Raising a lower bound one three-body moment at a time: 5 electrons in 4 orbitals of H₃C···F···CH₂OH with F 1.43 Å from C2 and 2.53 Å from C6, with one electron removed

The reacting complex H₃C···F···CH₂OH, with F 1.43 Å from C2 and 2.53 Å from C6, in a straight line. We keep 5 electrons in 4 localized ROHF/cc-pVDZ orbitals of the doublet, and freeze the other 30. Filled in the mean field: 1 = s(F), 2 = σ(F–C2). Half filled: 3 = sp(C6). Empty: 4 = σ*(F–C2).

Let a_p and b_p remove an up and a down electron from orbital p, and E_pq = a_p†a_q + b_p†b_q. Then H = Σ h_pq E_pq + ½ Σ (pq|rs) (E_pq E_rs − δ_qr E_ps) is defined by these rounded integrals, with h_pq = h_qp and (pq|rs) = (qp|rs) = (rs|pq). Any others are set to zero. That can drop small repulsion integrals, apart from their mean field, which we add to h. With that and the rounding, this H is only a model of the active space. Energies are in millihartree.
h11 = −3780, h22 = −3363, h33 = −1310, h44 = −1938, h12 = −431, h13 = 96, h14 = 10, h23 = −29, h24 = −564, h34 = 32
(11|11) = 988, (11|22) = 657, (11|33) = 269, (11|44) = 521, (22|22) = 881, (22|33) = 204, (22|44) = 683, (33|33) = 587, (33|44) = 185, (44|44) = 640
(12|12) = 40, (13|13) = 5, (14|14) = 41, (23|23) = 3, (24|24) = 183, (34|34) = 4
(11|12) = −25, (11|13) = −50, (11|14) = −71, (11|23) = 11, (11|24) = 208, (22|12) = 69, (22|13) = −31, (22|14) = 55, (22|23) = 26, (22|24) = 151, (22|34) = −16, (33|12) = −13, (33|13) = 15, (33|14) = −21, (33|23) = −19, (33|24) = 30, (33|34) = 31, (44|12) = 29, (44|13) = −24, (44|14) = 46, (44|23) = 23, (44|24) = 28, (44|34) = −21
(12|14) = 35, (12|24) = 29, (12|34) = −2, (13|14) = 3, (13|23) = −2, (13|24) = −12, (14|23) = 3, (14|24) = −10, (14|34) = −5, (23|24) = −2, (23|34) = −2, (24|34) = 11

Here we take one electron away, and keep the same orbitals and geometry.

E₀ is the lowest energy of this finite-basis H for N↑ = 2 up and N↓ = 2 down electrons. Write u_p = a_p†a_p and d_p = b_p†b_p for the occupations. ⟨H⟩ is linear in the moments, the expectation values of normal-ordered products, which make up the reduced density matrices (RDMs). As H is real, we can take the state to be real, so that a product and its adjoint have the same moment. We also average every state over exchanging up and down, so that ⟨d1⟩ = ⟨u1⟩ and so on. Minimizing ⟨H⟩ over all values of the moments that meet a chosen set of necessary conditions is a semidefinite program, and gives a lower bound (the variational 2-RDM method, or bootstrap).

The N-representability conditions that we impose are:
- Sum rules: ⟨(N↑ − 2)X⟩ = ⟨(N↓ − 2)X⟩ = 0, where X is 1, a_p†a_q or b_p†b_q.
- Products of occupations have the moments of some probability distribution over determinants. Any other moment has the box bounds ±0.5.
- The square O†O has ⟨O†O⟩ ≥ 0 for every real combination O of the operators in a chosen basis, so that their moment matrix ⟨A†B⟩ is positive semidefinite. It has a block for each way of changing N↑ and N↓, up to exchanging them: a†a (with b†b and 1), a†b, aa, ba, a†a†, a†b†, a and a†. Complete blocks give the P (pair), Q (hole pair) and G (particle–hole) conditions.

This H is small enough to diagonalize, so we do that first. To make a trial state, we take the main kets of the exact lowest state, and optimize and round their amplitudes. This trial state, which we don't normalize, gives an upper bound. In its kets, pq creates the singlet pair a_p†b_q† + a_q†b_p†, and pp creates a_p†b_p†.
ψ = 100|11 22⟩ − 9|11 44⟩ − 5|11 23⟩ + 5|13 22⟩ + 2|11 24⟩ − 2|12 44⟩ + |13 24⟩
Its energy is U ≈ −9891.164, and its correlation energy, counted from the determinant of its most occupied natural orbitals, is 17.3. The orbitals hold 1.99, 1.98, 0.01 and 0.02 electrons. By the gap we mean U minus the lower bound, and by a gain or loss a rise or fall of the lower bound.

Let T be a product that moves one or two electrons, and let Π project on a pattern of occupations of some spin orbitals that T leaves alone, its spectators. The Cauchy–Schwarz inequality gives |⟨ΠT⟩| ≤ √(⟨ΠT†T⟩⟨ΠTT†⟩), which is the condition from a 2×2 moment matrix. For T = a1†a2, say, T†T = u2(1 − u1) and TT† = u1(1 − u2). So the right side has the probabilities of the determinants that ΠT acts on and leads to, and our distribution gives both. With one spectator for a T that moves two electrons, or two for a T that moves one, the left sides for all the patterns share a single new three-body moment z: the average of T times the spectators' occupations. Each confines z to an interval, and if the intervals don't meet, the minimizer is ruled out.

We start with these operators in the basis:
Complete blocks: aa, ba
The bound is then −10207.

At each step we add one three-body moment with its inequalities. A candidate's conflict is the highest lower end of its intervals minus the lowest upper end, which is never positive in a true state. We work it out for every new moment whose patterns can all occur. Where it is positive, we shortlist the moments with the largest conflicts, the best by a cheap score that uses ψ, and a few at random. We try each candidate by solving again, and keep the best. Those that we show or work through are picked afterwards: the winner, and a random sample of the others. Choices are made before rounding, and ties or very near ties are broken arbitrarily. Gains, losses and computed bounds follow from the rounded gaps, so a very small gain or loss shows as zero. Moments, matrix entries, weights and other diagnostics are each rounded from unrounded values, so they can disagree in the last digits, or show as zero when small. Numbers are computed in floating point unless they are called proved. Proved bounds are rounded outwards, and the windows between them come from the printed numbers, as do percentages. By the minimizer we mean the optimal moments, taken near their analytic centre if they aren't unique.

Step 1. The gap is 316. We try 15 candidates, and show 8.
The off-diagonal moments that lower the minimizer's energy most, relative to ψ, are ⟨a2†a4⟩ = 0.12 (0.02 in ψ; coefficient −2256 in ⟨H⟩, counting every term with this moment), ⟨d2a1†a2⟩ = −0.47 (0.00 in ψ; coefficient 276 in ⟨H⟩), ⟨d1a1†a2⟩ = 0.5 (0.00 in ψ; coefficient −100 in ⟨H⟩) and ⟨a1†b1†b2a2⟩ = −0.5 (0.00 in ψ; coefficient 80 in ⟨H⟩).
The minimizer's likeliest determinants, leaving out mirror images, have these probabilities (and in ψ): u1u2d1d2 0.94 (0.98), u1u2d1d4 0.015 (0.0004), u1u4d2d4 0.0090 (0.0004), u1u2d1d3 0.0029 (0.0025), u1u2d2d3 0.0027 (0.0025), u1u4d2d3 0.0014 (0.0001), u1u2d3d4 0.0010 (0.0001).
(a) Take T = a1†a2 and z = ⟨d1d2T⟩. The minimizer has ⟨T⟩ = 0.02 (0.004 in ψ; coefficient −1724 in ⟨H⟩), ⟨d1T⟩ = 0.50 (0.00 in ψ; coefficient −100 in ⟨H⟩) and ⟨d2T⟩ = −0.47 (0.00 in ψ; coefficient 276 in ⟨H⟩).
For d1 = 1 and d2 = 1, |z| ≤ √(0.0027 × 0.018) = 0.01.
For d1 = 1 and d2 = 0, |⟨d1T⟩ − z| ≤ √(0.010 × 0) = 0.00, so 0.50 ≤ z ≤ 0.50.
For d1 = 0 and d2 = 1, |⟨d2T⟩ − z| ≤ √(0 × 0.010) = 0.00, so −0.47 ≤ z ≤ −0.47.
For d1 = 0 and d2 = 0, |⟨T⟩ − ⟨d1T⟩ − ⟨d2T⟩ + z| ≤ √(0 × 0) = 0.00, so 0.01 ≤ z ≤ 0.01.
The conflict is 0.97, and adding z gains 163.
(b) Take T = a1†a2 and z = ⟨d2d4T⟩. The minimizer has ⟨T⟩ = 0.02 (0.004 in ψ; coefficient −1724 in ⟨H⟩), ⟨d2T⟩ = −0.47 (0.00 in ψ; coefficient 276 in ⟨H⟩) and ⟨d4T⟩ = 0.00 (0.002 in ψ; coefficient 116 in ⟨H⟩).
For d2 = 1 and d4 = 1, |z| ≤ √(0 × 0.0090) = 0.00.
For d2 = 1 and d4 = 0, |⟨d2T⟩ − z| ≤ √(0.0027 × 0.019) = 0.01, so −0.48 ≤ z ≤ −0.46.
For d2 = 0 and d4 = 1, |⟨d4T⟩ − z| ≤ √(0.010 × 0) = 0.00, so 0.00 ≤ z ≤ 0.00.
For d2 = 0 and d4 = 0, |⟨T⟩ − ⟨d2T⟩ − ⟨d4T⟩ + z| ≤ √(0.000029 × 0) = 0.00, so −0.49 ≤ z ≤ −0.49.
The conflict is 0.49, and adding z gains 165.
Other candidates:
T | spectators | conflict | gain
a1†a2 | u3, d1 | 0.49 | 160
a1†a2 | d2, d3 | 0.49 | 161
a1†b1†b2a2 | u4 | 0.50 | 61
a1†b1†b4a3 | u2 | 0.021 | 0
a1†b2†b1a2 | u3 | 0.31 | 17
a1†b2†b1a2 | u4 | 0.31 | 17
We keep T = a1†a2 with spectators d2 and d4.

Step 2. The gap is 150.5. We try 15 candidates, and show 8.
(a) Take T = a1†b1†b2a2 and z = ⟨u3T⟩. The minimizer has ⟨T⟩ = −0.50 (0.00 in ψ; coefficient 80 in ⟨H⟩).
For u3 = 1, |z| ≤ √(0 × 0.00052) = 0.00.
For u3 = 0, |⟨T⟩ − z| ≤ √(0.00034 × 0.0079) = 0.00, so −0.50 ≤ z ≤ −0.50.
The conflict is 0.50, and adding z gains 39.7.
(b) Take T = a1†b4†b2a2 and z = ⟨u4T⟩. The minimizer has ⟨T⟩ = −0.122 (0.00 in ψ; coefficient 116 in ⟨H⟩).
For u4 = 1, |z| ≤ √(0.0066 × 0.0075) = 0.007.
For u4 = 0, |⟨T⟩ − z| ≤ √(0.0043 × 0.00041) = 0.001, so −0.123 ≤ z ≤ −0.121.
The conflict is 0.114, and adding z gains 10.5.
Other candidates:
T | spectators | conflict | gain
a1†a3 | d1, d2 | 0.082 | 2.0
a1†a4 | d1, d2 | 0.31 | 37.3
a1†b1†b2a2 | u4 | 0.50 | 39.7
a1†b2†b1a4 | d3 | 0.10 | 16.1
a1†b4†b2a2 | u3 | 0.11 | 10.5
a1†b4†b2a2 | d1 | 0.11 | 10.3
We keep T = a1†b1†b2a2 with spectator u3.

Step 3. The gap is 110.8. We try 14 candidates, and show 9.
Off the diagonal, the energy is lowered most by ⟨d1a1†a4⟩ = 0.14 (0.00 in ψ; coefficient −284 in ⟨H⟩), ⟨a1†b2†b1a2⟩ = −0.5 (0.00 in ψ; coefficient 80 in ⟨H⟩), ⟨a1†a2⟩ = 0.026 (0.004 in ψ; coefficient −1724 in ⟨H⟩) and ⟨a2†a4⟩ = 0.035 (0.019 in ψ; coefficient −2256 in ⟨H⟩).
(a) Take T = a1†a4 and z = ⟨d1d4T⟩. The minimizer has ⟨T⟩ = −0.009 (0.001 in ψ; coefficient 40 in ⟨H⟩), ⟨d1T⟩ = 0.142 (0.00 in ψ; coefficient −284 in ⟨H⟩) and ⟨d4T⟩ = −0.001 (0.0004 in ψ; coefficient 184 in ⟨H⟩).
For d1 = 1 and d4 = 1, |z| ≤ √(0.0082 × 0.017) = 0.012.
For d1 = 1 and d4 = 0, |⟨d1T⟩ − z| ≤ √(0.00481 × 0.92) = 0.067, so 0.075 ≤ z ≤ 0.209.
For d1 = 0 and d4 = 1, |⟨d4T⟩ − z| ≤ √(0.0010 × 0.0048) = 0.002, so −0.003 ≤ z ≤ 0.001.
For d1 = 0 and d4 = 0, |⟨T⟩ − ⟨d1T⟩ − ⟨d4T⟩ + z| ≤ √(0 × 0.0046) = 0.000, so 0.150 ≤ z ≤ 0.150.
The conflict is 0.149, and adding z gains 33.1.
(b) Take T = a1†b2†b1a4 and z = ⟨u2T⟩. The minimizer has ⟨T⟩ = −0.123 (0.00 in ψ; coefficient 140 in ⟨H⟩).
For u2 = 1, |z| ≤ √(0.0074 × 0.0093) = 0.008.
For u2 = 0, |⟨T⟩ − z| ≤ √(0.00088 × 0.00015) = 0.000, so −0.123 ≤ z ≤ −0.123.
The conflict is 0.115, and adding z gains 16.9.
Other candidates:
T | spectators | conflict | gain
a1†a2 | d1, d2 | 0.00035 | 0.1
a1†a4 | d1, d2 | 0.29 | 32.6
a1†a4 | d1, d3 | 0.15 | 31.2
a1†a4 | d2, d4 | 0.15 | 32.9
a1†b2†b1a2 | u3 | 0.49 | 31.7
a1†b2†b1a2 | u4 | 0.49 | 31.7
a1†b2†b1a4 | u3 | 0.11 | 16.9
We keep T = a1†a4 with spectators d1 and d4.

Step 4. The gap is 77.7. We try 15 candidates, and show 9.
The minimizer's likeliest determinants, leaving out mirror images, have these probabilities (and in ψ): u1u2d1d2 0.94 (0.98), u1u2d1d3 0.0070 (0.0025), u1u4d1d4 0.0069 (0.0079), u1u2d2d3 0.0066 (0.0025), u1u2d1d4 0.0062 (0.0004), u1u4d2d4 0.0051 (0.0004), u1u4d3d4 0.0014 (0.0000).
Take T = a1†b2†b1a2 and z = ⟨u3T⟩. The minimizer has ⟨T⟩ = −0.50 (0.00 in ψ; coefficient 80 in ⟨H⟩).
For u3 = 1, |z| ≤ √(0 × 0.00033) = 0.00.
For u3 = 0, |⟨T⟩ − z| ≤ √(0.0055 × 0.0051) = 0.01, so −0.51 ≤ z ≤ −0.49.
The conflict is 0.49, and adding z gains 33.7.
Other candidates:
T | spectators | conflict | gain
a1†a3 | d1, d2 | 0.091 | 2.3
a2†a4 | d3, d4 | 0.0044 | 0.3
a1†b1†b4a2 | u3 | 0.082 | 7.4
a1†b1†b4a2 | u4 | 0.082 | 7.4
a1†b1†b4a2 | d2 | 0.081 | 7.3
a1†b1†b4a2 | d3 | 0.081 | 7.3
a1†b2†b1a4 | u3 | 0.12 | 7.8
a1†b2†b1a4 | d3 | 0.12 | 8.3
We keep T = a1†b2†b1a2 with spectator u3.

Step 5. The gap is 44.0. We try 16 candidates, and show 7.
Take T = a1†b2†b1a4 and z = ⟨d3T⟩. The minimizer has ⟨T⟩ = −0.130 (0.00 in ψ; coefficient 140 in ⟨H⟩).
For d3 = 1, |z| ≤ √(0.00054 × 0.0065) = 0.002.
For d3 = 0, |⟨T⟩ − z| ≤ √(0.0079 × 0.00094) = 0.003, so −0.133 ≤ z ≤ −0.127.
The conflict is 0.125, and adding z gains 10.5.
Other candidates:
T | spectators | conflict | gain
a2†a4 | u1, d1 | 0.033 | 1.9
a2†a4 | u3, d1 | 0.033 | 1.9
a2†a4 | d1, d2 | 0.058 | 1.9
a1†a2†a4a3 | d4 | 0.028 | 0.2
a1†b2†b1a4 | u2 | 0.12 | 9.8
a1†b2†b1a4 | d4 | 0.13 | 10.5
We keep T = a1†b2†b1a4 with spectator d3.

Step 6. The gap is 33.5. We try 16 candidates, and show 7.
(a) Take T = a1†a3 and z = ⟨d1d3T⟩. The minimizer has ⟨T⟩ = 0.064 (0.049 in ψ; coefficient 384 in ⟨H⟩), ⟨d1T⟩ = 0.121 (0.05 in ψ; coefficient −200 in ⟨H⟩) and ⟨d3T⟩ = −0.002 (0.0000 in ψ; coefficient 60 in ⟨H⟩).
For d1 = 1 and d3 = 1, |z| ≤ √(0.000015 × 0.0070) = 0.000.
For d1 = 1 and d3 = 0, |⟨d1T⟩ − z| ≤ √(0.00808 × 0.96) = 0.088, so 0.033 ≤ z ≤ 0.209.
For d1 = 0 and d3 = 1, |⟨d3T⟩ − z| ≤ √(0 × 0.0081) = 0.000, so −0.002 ≤ z ≤ −0.002.
For d1 = 0 and d3 = 0, |⟨T⟩ − ⟨d1T⟩ − ⟨d3T⟩ + z| ≤ √(0.00064 × 0.0061) = 0.002, so 0.053 ≤ z ≤ 0.057.
The conflict is 0.055, and adding z gains 3.2.
(b) Take T = a2†a4 and z = ⟨d1d4T⟩. The minimizer has ⟨T⟩ = −0.043 (0.02 in ψ; coefficient −2256 in ⟨H⟩), ⟨d1T⟩ = −0.116 (0.02 in ψ; coefficient 832 in ⟨H⟩) and ⟨d4T⟩ = 0.000 (−0.0018 in ψ; coefficient 112 in ⟨H⟩).
For d1 = 1 and d4 = 1, |z| ≤ √(0.0054 × 0.0057) = 0.006.
For d1 = 1 and d4 = 0, |⟨d1T⟩ − z| ≤ √(0.00578 × 0.95) = 0.074, so −0.190 ≤ z ≤ −0.042.
For d1 = 0 and d4 = 1, |⟨d4T⟩ − z| ≤ √(0.0075 × 0.00064) = 0.002, so −0.002 ≤ z ≤ 0.002.
For d1 = 0 and d4 = 0, |⟨T⟩ − ⟨d1T⟩ − ⟨d4T⟩ + z| ≤ √(0 × 0.0067) = 0.000, so −0.073 ≤ z ≤ −0.073.
The conflict is 0.071, and adding z gains 8.1.
Other candidates:
T | spectators | conflict | gain
a1†a3 | d1, d2 | 0.10 | 3.2
a2†a3 | d1, d2 | 0.10 | 3.1
a2†a4 | d1, d3 | 0.069 | 7.7
a2†a4 | d2, d4 | 0.066 | 7.1
a1†b2†b4a2 | u4 | 0.076 | 6.5
We keep T = a2†a4 with spectators d1 and d4.

Step 7. The gap is 25.36. We try 18 candidates, and show 10.
Off the diagonal, the energy is lowered most by ⟨a1†a2⟩ = 0.017 (0.004 in ψ; coefficient −1724 in ⟨H⟩), ⟨d1a1†a3⟩ = 0.12 (0.05 in ψ; coefficient −200 in ⟨H⟩), ⟨d1a2†a4⟩ = 0.002 (0.018 in ψ; coefficient 832 in ⟨H⟩) and ⟨d2a2†a4⟩ = 0.000 (0.021 in ψ; coefficient 604 in ⟨H⟩).
The minimizer's likeliest determinants, leaving out mirror images, have these probabilities (and in ψ): u1u2d1d2 0.94 (0.98), u1u2d2d3 0.0073 (0.0025), u1u2d1d3 0.0072 (0.0025), u1u2d1d4 0.0056 (0.0004), u1u4d2d4 0.0051 (0.0004), u1u4d1d4 0.0023 (0.0079), u1u4d3d4 0.0018 (0.0000).
(a) Take T = a1†a3 and z = ⟨u2d1T⟩. The minimizer has ⟨T⟩ = 0.073 (0.049 in ψ; coefficient 384 in ⟨H⟩), ⟨d1T⟩ = 0.125 (0.05 in ψ; coefficient −200 in ⟨H⟩) and ⟨u2T⟩ = 0.073 (0.049 in ψ; coefficient −124 in ⟨H⟩).
For u2 = 1 and d1 = 1, |z| ≤ √(0.00745 × 0.95) = 0.084.
For u2 = 1 and d1 = 0, |⟨u2T⟩ − z| ≤ √(0.00050 × 0.0075) = 0.002, so 0.071 ≤ z ≤ 0.075.
For u2 = 0 and d1 = 1, |⟨d1T⟩ − z| ≤ √(0.0018 × 0.0079) = 0.004, so 0.121 ≤ z ≤ 0.129.
For u2 = 0 and d1 = 0, |⟨T⟩ − ⟨d1T⟩ − ⟨u2T⟩ + z| ≤ √(0 × 0.0070) = 0.000, so 0.125 ≤ z ≤ 0.125.
The conflict is 0.050, and adding z gains 2.77.
(b) Take T = a1†b1†b4a2 and z = ⟨u3T⟩. The minimizer has ⟨T⟩ = −0.071 (0.00 in ψ; coefficient 140 in ⟨H⟩).
For u3 = 1, |z| ≤ √(0.00050 × 0.0075) = 0.002.
For u3 = 0, |⟨T⟩ − z| ≤ √(0.00035 × 0.0056) = 0.001, so −0.072 ≤ z ≤ −0.070.
The conflict is 0.068, and adding z gains 5.41.
Other candidates:
T | spectators | conflict | gain
a1†a3 | u2, d2 | 0.050 | 2.65
a1†a3 | u4, d1 | 0.050 | 2.77
a1†a3 | d1, d4 | 0.050 | 2.74
a1†a3 | d2, d3 | 0.049 | 2.65
a1†b1†b4a2 | u4 | 0.068 | 5.41
a1†b1†b4a2 | d2 | 0.068 | 5.41
a1†b1†b4a2 | d3 | 0.068 | 5.41
a1†b3†b2a4 | d1 | 0.0077 | 0.95
We keep T = a1†b1†b4a2 with spectator u3.

Step 8. The gap is 19.95. We try 19 candidates, and show 6.
(a) Take T = a1†a3 and z = ⟨d2d3T⟩. The minimizer has ⟨T⟩ = 0.074 (0.049 in ψ; coefficient 384 in ⟨H⟩), ⟨d2T⟩ = 0.022 (0.049 in ψ; coefficient −124 in ⟨H⟩) and ⟨d3T⟩ = −0.002 (0.0000 in ψ; coefficient 60 in ⟨H⟩).
For d2 = 1 and d3 = 1, |z| ≤ √(0.000057 × 0.0073) = 0.001.
For d2 = 1 and d3 = 0, |⟨d2T⟩ − z| ≤ √(0.00783 × 0.95) = 0.086, so −0.064 ≤ z ≤ 0.108.
For d2 = 0 and d3 = 1, |⟨d3T⟩ − z| ≤ √(0.000057 × 0.010) = 0.001, so −0.003 ≤ z ≤ −0.001.
For d2 = 0 and d3 = 0, |⟨T⟩ − ⟨d2T⟩ − ⟨d3T⟩ + z| ≤ √(0.0018 × 0.0067) = 0.003, so −0.057 ≤ z ≤ −0.051.
The conflict is 0.050, and adding z gains 2.58.
(b) Take T = a2†b2†b4a4 and z = ⟨u1T⟩. The minimizer has ⟨T⟩ = −0.118 (−0.088 in ψ; coefficient 366 in ⟨H⟩).
For u1 = 1, |z| ≤ √(0.00426 × 0.95) = 0.064.
For u1 = 0, |⟨T⟩ − z| ≤ √(0.0017 × 0.0072) = 0.003, so −0.121 ≤ z ≤ −0.115.
The conflict is 0.051, and adding z gains 4.27.
Other candidates:
T | spectators | conflict | gain
a1†a3 | u2, d2 | 0.050 | 2.56
a1†a3 | d1, d3 | 0.050 | 2.58
a2†a3 | d1, d2 | 0.092 | 2.59
a2†b2†b4a4 | u3 | 0.051 | 4.27
We keep T = a2†b2†b4a4 with spectator u1.

Step 9. The gap is 15.68. We try 16 candidates, and show 11.
(a) Take T = a1†a3 and z = ⟨d2d3T⟩. The minimizer has ⟨T⟩ = 0.076 (0.049 in ψ; coefficient 384 in ⟨H⟩), ⟨d2T⟩ = 0.020 (0.049 in ψ; coefficient −124 in ⟨H⟩) and ⟨d3T⟩ = −0.003 (0.0000 in ψ; coefficient 60 in ⟨H⟩).
For d2 = 1 and d3 = 1, |z| ≤ √(0.000094 × 0.0078) = 0.001.
For d2 = 1 and d3 = 0, |⟨d2T⟩ − z| ≤ √(0.00838 × 0.95) = 0.089, so −0.069 ≤ z ≤ 0.109.
For d2 = 0 and d3 = 1, |⟨d3T⟩ − z| ≤ √(0.000094 × 0.011) = 0.001, so −0.004 ≤ z ≤ −0.002.
For d2 = 0 and d3 = 0, |⟨T⟩ − ⟨d2T⟩ − ⟨d3T⟩ + z| ≤ √(0.0018 × 0.010) = 0.004, so −0.063 ≤ z ≤ −0.055.
The conflict is 0.054, and adding z gains 2.61.
(b) Take T = a1†b2†b4a2 and z = ⟨u3T⟩. The minimizer has ⟨T⟩ = −0.064 (0.00 in ψ; coefficient 116 in ⟨H⟩).
For u3 = 1, |z| ≤ √(0.00041 × 0.010) = 0.002.
For u3 = 0, |⟨T⟩ − z| ≤ √(0.0012 × 0.0037) = 0.002, so −0.066 ≤ z ≤ −0.062.
The conflict is 0.060, and adding z gains 2.86.
Other candidates:
T | spectators | conflict | gain
a1†a3 | u2, d1 | 0.053 | 2.70
a1†a3 | u4, d1 | 0.053 | 2.70
a1†a3 | u4, d2 | 0.053 | 2.57
a1†a3 | d1, d2 | 0.10 | 2.68
a1†a3 | d1, d4 | 0.053 | 2.76
a2†a3 | d1, d2 | 0.095 | 2.65
a2†a4 | d2, d3 | 0.00045 | 0.00
a1†b2†b4a2 | d1 | 0.060 | 2.82
a3†b3†b4a4 | u1 | 0.00026 | 0.00
We keep T = a1†b2†b4a2 with spectator u3.

Step 10. The gap is 12.82. We try 14 candidates, and show 9.
The minimizer's likeliest determinants, leaving out mirror images, have these probabilities (and in ψ): u1u2d1d2 0.94 (0.98), u1u2d1d3 0.010 (0.0025), u1u2d2d3 0.0078 (0.0025), u1u4d1d4 0.0074 (0.0079), u1u2d1d4 0.0015 (0.0004), u1u4d3d4 0.0013 (0.0000), u2u3d2d4 0.0008 (0.0000).
(a) Take T = a1†a3 and z = ⟨u4d2T⟩. The minimizer has ⟨T⟩ = 0.078 (0.049 in ψ; coefficient 384 in ⟨H⟩), ⟨u4T⟩ = 0.000 (0.00020 in ψ; coefficient −76 in ⟨H⟩) and ⟨d2T⟩ = 0.021 (0.049 in ψ; coefficient −124 in ⟨H⟩).
For u4 = 1 and d2 = 1, |z| ≤ √(0.00025 × 0.0027) = 0.001.
For u4 = 1 and d2 = 0, |⟨u4T⟩ − z| ≤ √(0.0013 × 0.0087) = 0.003, so −0.003 ≤ z ≤ 0.003.
For u4 = 0 and d2 = 1, |⟨d2T⟩ − z| ≤ √(0.00860 × 0.95) = 0.090, so −0.069 ≤ z ≤ 0.111.
For u4 = 0 and d2 = 0, |⟨T⟩ − ⟨u4T⟩ − ⟨d2T⟩ + z| ≤ √(0.00060 × 0.012) = 0.003, so −0.060 ≤ z ≤ −0.054.
The conflict is 0.053, and adding z gains 2.57.
(b) Take T = a2†a3 and z = ⟨d1d3T⟩. The minimizer has ⟨T⟩ = −0.083 (−0.049 in ψ; coefficient −116 in ⟨H⟩), ⟨d1T⟩ = −0.031 (−0.049 in ψ; coefficient 44 in ⟨H⟩) and ⟨d3T⟩ = 0.001 (0.0000 in ψ; coefficient −76 in ⟨H⟩).
For d1 = 1 and d3 = 1, |z| ≤ √(0.00041 × 0.011) = 0.002.
For d1 = 1 and d3 = 0, |⟨d1T⟩ − z| ≤ √(0.0116 × 0.946) = 0.105, so −0.136 ≤ z ≤ 0.074.
For d1 = 0 and d3 = 1, |⟨d3T⟩ − z| ≤ √(0.000035 × 0.0088) = 0.001, so 0.000 ≤ z ≤ 0.002.
For d1 = 0 and d3 = 0, |⟨T⟩ − ⟨d1T⟩ − ⟨d3T⟩ + z| ≤ √(0.0010 × 0) = 0.000, so 0.053 ≤ z ≤ 0.053.
The conflict is 0.051, and adding z gains 2.72.
Other candidates:
T | spectators | conflict | gain
a1†a3 | u2, d1 | 0.054 | 2.70
a1†a3 | d1, d3 | 0.056 | 2.79
a1†a3 | d1, d4 | 0.056 | 2.83
a1†a3 | d2, d3 | 0.055 | 2.70
a2†a3 | d1, d2 | 0.10 | 2.56
a2†a3 | d1, d4 | 0.052 | 2.72
a1†b1†b3a2 | u4 | 0.0038 | 0.00
We keep T = a1†a3 with spectators d1 and d4.

Step 11. The gap is 9.99. We try 17 candidates, and show 10.
(a) Take T = a1†b2†b1a3 and z = ⟨u4T⟩. The minimizer has ⟨T⟩ = 0.050 (0.00 in ψ; coefficient 0 in ⟨H⟩).
For u4 = 1, |z| ≤ √(0.0010 × 0.0011) = 0.001.
For u4 = 0, |⟨T⟩ − z| ≤ √(0.00043 × 0.0061) = 0.002, so 0.048 ≤ z ≤ 0.052.
The conflict is 0.047, and adding z gains 0.25.
(b) Take T = a1†b4†b2a2 and z = ⟨u4T⟩. The minimizer has ⟨T⟩ = −0.030 (0.000 in ψ; coefficient 116 in ⟨H⟩).
For u4 = 1, |z| ≤ √(0.00067 × 0.0090) = 0.002.
For u4 = 0, |⟨T⟩ − z| ≤ √(0.0061 × 0.00027) = 0.001, so −0.031 ≤ z ≤ −0.029.
The conflict is 0.027, and adding z gains 0.64.
Other candidates:
T | spectators | conflict | gain
a1†a2 | u4, d1 | 0.0041 | 0.12
a2†a3 | d1, d2 | 0.018 | 0.31
a1†a2†a4a3 | d4 | 0.024 | 0.71
a1†b1†b4a4 | u2 | 0.027 | 0.42
a1†b2†b1a3 | u2 | 0.047 | 0.25
a1†b2†b1a3 | d4 | 0.049 | 0.27
a1†b4†b2a2 | u3 | 0.027 | 0.64
a1†b4†b2a2 | d1 | 0.022 | 0.40
We keep T = a1†a2†a4a3 with spectator d4.

Step 12. The gap is 9.28. We try 19 candidates, and show 7.
Take T = a1†b1†b4a4 and z = ⟨u2T⟩. The minimizer has ⟨T⟩ = −0.044 (0.00 in ψ; coefficient 82 in ⟨H⟩).
For u2 = 1, |z| ≤ √(0.00016 × 0.96) = 0.012.
For u2 = 0, |⟨T⟩ − z| ≤ √(0.00010 × 0.0062) = 0.001, so −0.045 ≤ z ≤ −0.043.
The conflict is 0.031, and adding z gains 0.49.
Other candidates:
T | spectators | conflict | gain
a2†a3 | d1, d3 | 0.013 | 0.35
a2†a3 | d2, d3 | 0.012 | 0.31
a1†b2†b1a3 | u2 | 0.041 | 0.19
a1†b2†b3a3 | d1 | 0.0049 | 0.01
a1†b4†b2a2 | u3 | 0.020 | 0.31
a1†b4†b2a2 | d3 | 0.016 | 0.15
We keep T = a1†b1†b4a4 with spectator u2.

Step 13. The gap is 8.79. We try 19 candidates, and show 8.
The minimizer's likeliest determinants, leaving out mirror images, have these probabilities (and in ψ): u1u2d1d2 0.96 (0.98), u1u4d1d4 0.0094 (0.0079), u1u2d1d3 0.0062 (0.0025), u1u2d2d3 0.0052 (0.0025), u1u2d1d4 0.0009 (0.0004), u1u4d2d3 0.0008 (0.0001), u1u3d2d4 0.0008 (0.0000).
(a) Take T = a2†a3 and z = ⟨u4d2T⟩. The minimizer has ⟨T⟩ = −0.0756 (−0.049 in ψ; coefficient −116 in ⟨H⟩), ⟨d2T⟩ = −0.0873 (−0.05 in ψ; coefficient 104 in ⟨H⟩) and ⟨u4T⟩ = 0.0004 (0.0000 in ψ; coefficient 48 in ⟨H⟩).
For u4 = 1 and d2 = 1, |z| ≤ √(0.00082 × 0.0011) = 0.0009.
For u4 = 1 and d2 = 0, |⟨u4T⟩ − z| ≤ √(0.00015 × 0.0013) = 0.0004, so 0.0000 ≤ z ≤ 0.0008.
For u4 = 0 and d2 = 1, |⟨d2T⟩ − z| ≤ √(0.006937 × 0.963) = 0.0817, so −0.1690 ≤ z ≤ −0.0056.
For u4 = 0 and d2 = 0, |⟨T⟩ − ⟨d2T⟩ − ⟨u4T⟩ + z| ≤ √(0.00026 × 0.0076) = 0.0014, so −0.0127 ≤ z ≤ −0.0099.
The conflict is 0.0099, and adding z gains 0.23.
(b) Take T = a1†b4†b2a2 and z = ⟨u3T⟩. The minimizer has ⟨T⟩ = −0.028 (0.000 in ψ; coefficient 116 in ⟨H⟩).
For u3 = 1, |z| ≤ √(0.0052 × 0.00026) = 0.001.
For u3 = 0, |⟨T⟩ − z| ≤ √(0.00048 × 0.010) = 0.002, so −0.030 ≤ z ≤ −0.026.
The conflict is 0.025, and adding z gains 0.47.
Other candidates:
T | spectators | conflict | gain
a2†a3 | d1, d2 | 0.018 | 0.23
a2†a3 | d1, d3 | 0.011 | 0.24
a2†a3 | d2, d4 | 0.011 | 0.25
a1†b2†b1a3 | d4 | 0.042 | 0.19
a1†b2†b4a3 | d1 | 0.013 | 0.22
a1†b4†b2a2 | u4 | 0.025 | 0.47
We keep T = a1†b4†b2a2 with spectator u3.

Step 14. The gap is 8.32. We try 20 candidates, and show 8.
(a) Take T = a1†b3†b2a2 and z = ⟨u3T⟩. The minimizer has ⟨T⟩ = −0.020 (0.000 in ψ; coefficient 0 in ⟨H⟩).
For u3 = 1, |z| ≤ √(0.0058 × 0) = 0.000.
For u3 = 0, |⟨T⟩ − z| ≤ √(0.00059 × 0.00033) = 0.000, so −0.020 ≤ z ≤ −0.020.
The conflict is 0.020, and adding z gains 0.03.
(b) Take T = a1†b4†b2a4 and z = ⟨d1T⟩. The minimizer has ⟨T⟩ = −0.0054 (0.000 in ψ; coefficient −40 in ⟨H⟩).
For d1 = 1, |z| ≤ √(0.00050 × 0.00020) = 0.0003.
For d1 = 0, |⟨T⟩ − z| ≤ √(0.00093 × 0.00050) = 0.0007, so −0.0061 ≤ z ≤ −0.0047.
The conflict is 0.0044, and adding z gains 1.09.
Other candidates:
T | spectators | conflict | gain
a1†a2 | u4, d3 | 0.0046 | 0.28
a1†a2 | d1, d4 | 0.0046 | 0.16
a1†a2 | d2, d3 | 0.0046 | 0.21
a2†a3 | d1, d2 | 0.025 | 0.30
a1†b2†b1a3 | u4 | 0.048 | 0.20
a1†b2†b1a3 | d4 | 0.051 | 0.22
We keep T = a1†b4†b2a4 with spectator d1.

With 14 three-body moments, the bound is −9898.39 and the gap is 7.23. We stop here to keep the program small. This is what each of the earlier moments is now worth:
T | spectators | gain when added | loss if removed now
a1†a2 | d2, d4 | 165 | 187.7
a1†b1†b2a2 | u3 | 39.7 | 35.2
a1†a4 | d1, d4 | 33.1 | 42.8
a1†b2†b1a2 | u3 | 33.7 | 39.7
a1†b2†b1a4 | d3 | 10.5 | 17.10
a2†a4 | d1, d4 | 8.1 | 4.57
a1†b1†b4a2 | u3 | 5.41 | 5.54
a2†b2†b4a4 | u1 | 4.27 | 2.62
a1†b2†b4a2 | u3 | 2.86 | 2.09
a1†a3 | d1, d4 | 2.83 | 3.05
a1†a2†a4a3 | d4 | 0.71 | 0.33
a1†b1†b4a4 | u2 | 0.49 | 0.47
a1†b4†b2a2 | u3 | 0.47 | 0.95
Adding all the 226 other such moments whose patterns can all occur would leave a gap of 5.08.
For comparison, complete P, Q and G conditions with our distribution over determinants but none of these inequalities would leave a gap of 1.833. Adding the T1 and T2 conditions as well, ⟨O†O + OO†⟩ ≥ 0 for every cubic O, would leave 1.807.

The sum-of-squares certificate for the conditions that we chose, rounded to rational numbers and verified in exact arithmetic, proves E₀ ≥ −9898.40.

With the trial state, we have proved −9898.40 ≤ E₀ ≤ −9891.16, a window of 7.24, or 42% of ψ's correlation energy. Our earlier diagonalization gave E₀ ≈ −9892.97, so the lower bound is off by 5.43 and the upper by 1.81.